One electron on the bare nuclei of C₄H₅FO (SMILES O=CC1(F)CC1)

The 11 nuclei of C₄H₅FO are fixed by this idealized Z-matrix, in bohr and degrees:
O1
C2 O1 2.3
C3 C2 2.8 O1 122.5
F4 C3 2.65 C2 115 O1 180
C5 C3 2.85 C2 120.5 O1 −35
C6 C5 2.85 C3 60 C2 110
H7 C2 2.1 O1 121.5 C3 180
H8 C5 2.05 C3 118.5 C6 −108
H9 C5 2.05 C3 117.5 C6 108
H10 C6 2.05 C3 117.5 C5 −108
H11 C6 2.05 C3 118.5 C5 108
One nonrelativistic electron in ℝ³ has H = −½Δ − Σ Zᵢ/rᵢ in atomic units. We enclose the deepest levels of this ion, C₄H₅FO⁴⁵⁺.

Bounds are rounded outwards (lower ones down, upper ones up). Percentages come from the printed numbers.

Near a nucleus Z, the other 10 attract by Φ + U₁ + U₂ + …, where the multipole Uₗ has the angular mean square (Mₗrˡ)²/(2l+1), so M₁ is the field. Its 1s level should be near e = −Z²/2 − Φ. Distances are shown rounded, but all sums use them unrounded.
O1: Φ = 6/2.3 + 6/4.48 + 9/6.74 + 6/5.66 + 6/5.67 + 1/3.84 + 1/5.25 + 1/7.60 + 1/7.61 + 1/5.27 ≈ 8.305, so e ≈ −40.305. The fields, 1.1 from C2, 0.30 from C3, 0.20 from F4, 0.19 from C5 and 6 more, combine to M₁ = 1.95; M₂ = 0.571 and M₃ = 0.218.
C2: Φ = 8/2.3 + 6/2.8 + 9/4.60 + 2×6/4.91 + 1/2.1 + 2×1/5.29 + 2×1/6.58 ≈ 11.183, so e ≈ −29.183. The fields, 1.5 from O1, 0.77 from C3, 0.43 from F4, 0.25 from C5 and 6 more, combine to M₁ = 1.33; M₂ = 0.752 and M₃ = 0.365.
C3: Φ = 8/4.48 + 6/2.8 + 9/2.65 + 2×6/2.85 + 1/4.17 + 2×1/4.23 + 2×1/4.21 ≈ 12.724, so e ≈ −30.724. The fields, 1.3 from F4, 0.77 from C2, 0.74 from C5, 0.74 from C6 and 6 more, combine to M₁ = 0.260; M₂ = 0.505 and M₃ = 0.343.
F4: Φ = 8/6.74 + 6/4.60 + 6/2.65 + 6/4.64 + 6/4.63 + 1/4.87 + 1/6.39 + 1/4.96 + 1/4.94 + 1/6.37 ≈ 8.268, so e ≈ −48.768. The fields, 0.85 from C3, 0.28 from C2, 0.28 from C6, 0.28 from C5 and 6 more, combine to M₁ = 1.82; M₂ = 0.445 and M₃ = 0.130.
C5: Φ = 8/5.66 + 6/4.91 + 2×6/2.85 + 9/4.64 + 1/6.62 + 2×1/2.05 + 1/4.22 + 1/4.23 ≈ 10.385, so e ≈ −28.385. The fields, 0.74 from C3, 0.74 from C6, 0.42 from F4, 0.25 from O1 and 6 more, combine to M₁ = 1.74; M₂ = 0.351 and M₃ = 0.187.
C6: Φ = 8/5.67 + 6/4.91 + 2×6/2.85 + 9/4.63 + 1/6.62 + 1/4.23 + 1/4.22 + 2×1/2.05 ≈ 10.388, so e ≈ −28.388. The fields, 0.74 from C3, 0.74 from C5, 0.42 from F4, 0.25 from C2 and 6 more, combine to M₁ = 1.75; M₂ = 0.351 and M₃ = 0.187.

Cutting space into disjoint balls and their exterior, with Neumann conditions, lowers every level. For a nucleus alone in a ball of radius d, the slopes of hydrogen's regular s and p solutions at Zd give floors, in units of Z²: F (d = 1.2) has its first two levels above −0.501×81 and −0.136×81; O (d = 1) has its first two levels above −0.501×64 and −0.159×64; C (d = 0.8) has its first two levels above −0.509×36 and −0.193×36; H (d = 0.6) has no level under −2.557. In C3's ball the others attract by at most Σ Z/(distance − 0.8) ≈ 8/3.68 + 6/2 + 9/1.85 + 2×6/2.05 + 1/3.37 + 2×1/3.43 + 2×1/3.41, which rounds up to 17.4. The exterior's potential is harmonic, so it is lowest on some ball's surface. For each ball, here are that attraction, the floors under its first two levels, and the floor under the potential on its surface.
ball | others | first | second | surface
O1 | 11.7 | −43.8 | −21.9 | −19.7
C2 | 15.2 | −33.6 | −22.2 | −22.7
C3 | 17.4 | −35.8 | −24.4 | −24.9
F4 | 12.1 | −52.7 | −23.2 | −19.6
C5, C6 | 13.7 | −32.1 | −20.7 | −21.2
H8 (the worst H) | 13.0 | −15.6 | – | −14.7
So at most 6 levels lie under ρ = −24.9, set by C3's surface, and the ground energy is at least −52.7, against −1058 for the united atom.

With that count, Temple's lower bound lies about σ²/(−24.9 − e) under the energy of a trial function with variance σ². A plain 1s has σ² ≈ M₁²/Z² + 9M₂²/2Z⁴ + 45M₃²/Z⁶. The factor 1 + Σ Uₗ(1/(lZ²) + r/((l+1)Z)), over l ≤ L, cancels those multipoles and gains about 9M₁²/4Z⁴ + 15M₂²/2Z⁶ + 525M₃²/8Z⁸.
O1: σ² ≈ 1.95²/64 + 0.571²/910 + 0.218²/5825 ≈ 0.060, and with every remainder bounded it is at most 0.060, costing 0.060/15.4 = 0.0039. Polarizing gains 0.0021 + 9.3×10⁻⁶ + 1.9×10⁻⁷, and leaves σ² ≤ 0.00054, 4.8×10⁻⁵, 3.6×10⁻⁵ for L = 1, 2, 3.
C2: σ² ≈ 1.33²/36 + 0.752²/288 + 0.365²/1037 ≈ 0.051, and with every remainder bounded it is at most 0.052, costing 0.052/4.28 = 0.012. Polarizing gains 0.0031 + 9.1×10⁻⁵ + 5.2×10⁻⁶, and leaves σ² ≤ 0.0024, 0.00031, 0.00013 for L = 1, 2, 3.
C3: σ² ≈ 0.260²/36 + 0.505²/288 + 0.343²/1037 ≈ 0.0029, and with every remainder bounded it is at most 0.0030, costing 0.0030/5.82 = 0.00052. Polarizing gains 0.00012 + 4.1×10⁻⁵ + 4.6×10⁻⁶, and leaves σ² ≤ 0.0011, 0.00014, 6.6×10⁻⁶ for L = 1, 2, 3.
F4: σ² ≈ 1.82²/81 + 0.445²/1458 + 0.130²/11810 ≈ 0.041, and with every remainder bounded it is at most 0.042, costing 0.042/23.9 = 0.0018. Polarizing gains 0.0011 + 2.8×10⁻⁶ + 2.6×10⁻⁸, and leaves σ² ≤ 0.00020, 1.2×10⁻⁵, 9.8×10⁻⁶ for L = 1, 2, 3.
C5: σ² ≈ 1.74²/36 + 0.351²/288 + 0.187²/1037 ≈ 0.085, and with every remainder bounded it is at most 0.086, costing 0.086/3.49 = 0.025. Polarizing gains 0.0053 + 2.0×10⁻⁵ + 1.4×10⁻⁶, and leaves σ² ≤ 0.0012, 0.00030, 0.00026 for L = 1, 2, 3.
C6: σ² ≈ 1.75²/36 + 0.351²/288 + 0.187²/1037 ≈ 0.086, and with every remainder bounded it is at most 0.086, costing 0.086/3.49 = 0.025. Polarizing gains 0.0053 + 2.0×10⁻⁵ + 1.4×10⁻⁶, and leaves σ² ≤ 0.0012, 0.00030, 0.00026 for L = 1, 2, 3.

Lehmann's method treats the 6 functions together: if (H−λ)(H−ρ) is negative on the span of m of them, m levels lie between λ and ρ. Terms between sites are bounded by Cauchy–Schwarz. This and Ritz's upper bounds take 0.8 s of interval arithmetic. The table has each level's enclosure without polarization, its widths before rounding as L grows, and the best enclosure.
level | near | L=0 | widths at L=1, 2, 3 | best | width/Φ
1 | F4 | [−48.7693, −48.7675] | 8×10⁻⁶, 4×10⁻⁷, 4×10⁻⁷ | [−48.7686856, −48.7686851] | 6×10⁻⁶%
2 | O1 | [−40.3089, −40.3049] | 3×10⁻⁵, 3×10⁻⁶, 2×10⁻⁶ | [−40.307105, −40.307102] | 4×10⁻⁵%
3 | C3 | [−30.72424, −30.72372] | 0.0002, 2×10⁻⁵, 1×10⁻⁶ | [−30.723893, −30.723891] | 2×10⁻⁵%
4 | C2 | [−29.196, −29.183] | 0.0005, 7×10⁻⁵, 3×10⁻⁵ | [−29.18620, −29.18617] | 0.0003%
5 | C6 | [−28.413, −28.387] | 0.0004, 0.0002, 0.0002 | [−28.3934, −28.3931] | 0.003%
6 | C5 | [−28.410, −28.385] | 0.0004, 0.0002, 0.0002 | [−28.3905, −28.3903] | 0.002%

Only the rounding of the Z-matrix makes Φ differ within {C5, C6}, which symmetry would make equivalent. The C levels spread over at least 2.33, from C3 up to C5. To more digits C6's e is in [−28.3877858, −28.3877857], so level 5 lies between 0.00531 and 0.00562 below it. The balls' −52.7 was 8.1% too low.